Band bottom of a hexagonal array of quantum dots with space group P6₅22

A particle in the infinite continuum has H = −∇²/(4π²) + V. The cell is spanned by two unit vectors 120° apart and a perpendicular one of length 0.8. With centres in fractional coordinates, V = −0.8 in balls of radius 0.16 centred at (0, 0.4, 2/3), (0, 0.6, 1/6), (0.4, 0, 0), (0.4, 0.4, 5/6), (0.6, 0, 1/2) and (0.6, 0.6, 1/3); and V = 0 elsewhere. Bound its least energy E₀.

Bounds are rounded outwards (lower ones down, upper ones up), and each term in a sum's upper bound is rounded up. Percentage widths come from the printed numbers.

The balls fill f = 6×(4π/3)×0.16³/(0.8×√3/2) ≈ 0.14859 of the cell. So ⟨V⟩ ≈ −0.11887, its variance is σ² ≈ 0.08097, and −0.8 ≤ E₀ ≤ −0.1188. Wave vectors are listed in the reciprocal basis, so exp(2πi G·r) is periodic for integers G = (h, j, l), and |G|² = (4/3)[h² + hj + j² + 1.171875l²]. The ground state is periodic, and every wave but the constant has kinetic energy t = |G|² ≥ 4/3. Temple's bound is ⟨V⟩ − σ²/(4/3 − 0.8 − ⟨V⟩) ≥ −0.244. Capping all those t at 4/3 lowers H to 4/3 + V minus 4/3 times the projector on the constant. So E is a lower bound if 4/3 + V − E is positive, with harmonic mean at least 4/3. At E = −0.2126 that mean is 1/(0.14859/(4/3 − 0.5874) + 0.85141/(4/3 + 0.2126)) ≈ 1.33344.

The Fourier coefficients are V(G) = V f F S, where F = 3(sin x − x cos x)/x³ at x = 2π|G| × radius, and S is the mean of exp(−2πi G·r) over the centres. Let w sum |V(G)|² over a set of equivalent G, so that by Parseval the w total σ². Among the first shells, it vanishes for (0, 0, 1) and (0, 0, 2). Off the constant, H ≥ t − 0.8, so by the Schur complement any E below 8/15 with Σ w/(t − 0.8 − E) ≤ ⟨V⟩ − E is a lower bound. Try E = −0.1393, with F and w calculated from unrounded values:

G | count | t | x | F | S | w | w/(t − 0.6607) ≤
(1, 0, 0) | 6 | 4/3 | 1.16 | 0.872 | −0.206 | 0.002733 | 0.00407
(1, 0, 1) | 12 | 139/48 | 1.71 | 0.736 | 0.170 − 0.294i | 0.01059 | 0.00474
(1, 1, 0) | 6 | 4 | 2.01 | 0.650 | −0.436 | 0.006818 | 0.00205
(2, 0, 0) | 6 | 16/3 | 2.32 | 0.555 | 0.539 | 0.007596 | 0.00163
(1, 1, 1) | 12 | 5.5625 | 2.37 | 0.540 | −0.105 + 0.061i | 0.000724 | 0.00015
(2, 0, 1) | 12 | 331/48 | 2.64 | 0.456 | −0.275 + 0.476i | 0.01062 | 0.00171

The remaining 0.0419, or 52% of σ², has t ≥ 91/12 and adds at most 0.00606. The total, 0.02041, is under ⟨V⟩ − E ≥ 0.02043, so E₀ ≥ −0.1393, which beats −0.2126.

In real space, cut out a ball of radius 0.21 around each dot, with a free (Neumann) wall, which can only lower the energy. These don't overlap, and H ≥ 0 between them. At E = −0.363 the radial solution sin(qr)/r has q ≈ 4.1536, no node, and u′/u ≈ −0.948 at r = 0.16. The outer solution, with decay rate 3.786 and no slope at the wall, has the lower value −0.949 there. Joined, they make a positive u with Hu ≥ Eu, so E₀ ≥ −0.363, which is no better than −0.1393.

Now keep all waves below t = Λ, and write [g] for a function's matrix in them. Schur's bound subtracts ([V²] − [V]²)/(Λ − 0.8 − E) from [V]. Capping the kinetic energy at Λ replaces [V] by [1/(Λ + V − E)]⁻¹ − Λ + E, since a positive g is at least [1/g]⁻¹. Either way, E is a lower bound if t plus that matrix has no eigenvalue below E.

waves | Λ | Ritz (upper) | Schur | capped | width/(⟨V⟩ − E₀) | time
1 | 4/3 | −0.118 | −0.226 | −0.213 | 666% | 4 ms
21 | 4 | −0.124 | −0.147 | −0.146 | 154% | 6 ms
47 | 6.90 | −0.1281 | −0.1379 | −0.1374 | 65% | 11 ms
149 | 14.1 | −0.1328 | −0.1346 | −0.1346 | 13% | 75 ms
393 | 26.9 | −0.13290 | −0.13374 | −0.13373 | 5.8% | 0.9 s
977 | 148/3 | −0.13313 | −0.13343 | −0.13343 | 2.1% | 12 s

So −0.13343 ≤ E₀ ≤ −0.13313. The table's percentages take ⟨V⟩ − E₀ as 0.01426. From 149 waves on, the width falls about as Λ^−1.4. The Ritz state has kinetic energy 0.015, and 19% of its weight in the balls, which fill 15%.

Second-order perturbation theory has Σw/t ≈ 0.00205 + 0.00366 + 0.00170 + 0.00142 + 0.00013 + 0.00154, plus at most 0.00553. Its energy, in [−0.1349, −0.1293], isn't placed on either side of E₀ by these bounds.

At other strengths:

V scaled by | ⟨V⟩ | capped, one wave | E₀ from 393 waves
−1 | 0.1189 | 0.0770 | [0.10633, 0.10697]
0.25 | −0.0297 | −0.0340 | [−0.03059, −0.03054]
1 | −0.1189 | −0.2126 | [−0.13373, −0.13290]
4 | −0.4755 | −2.1602 | [−0.777, −0.758]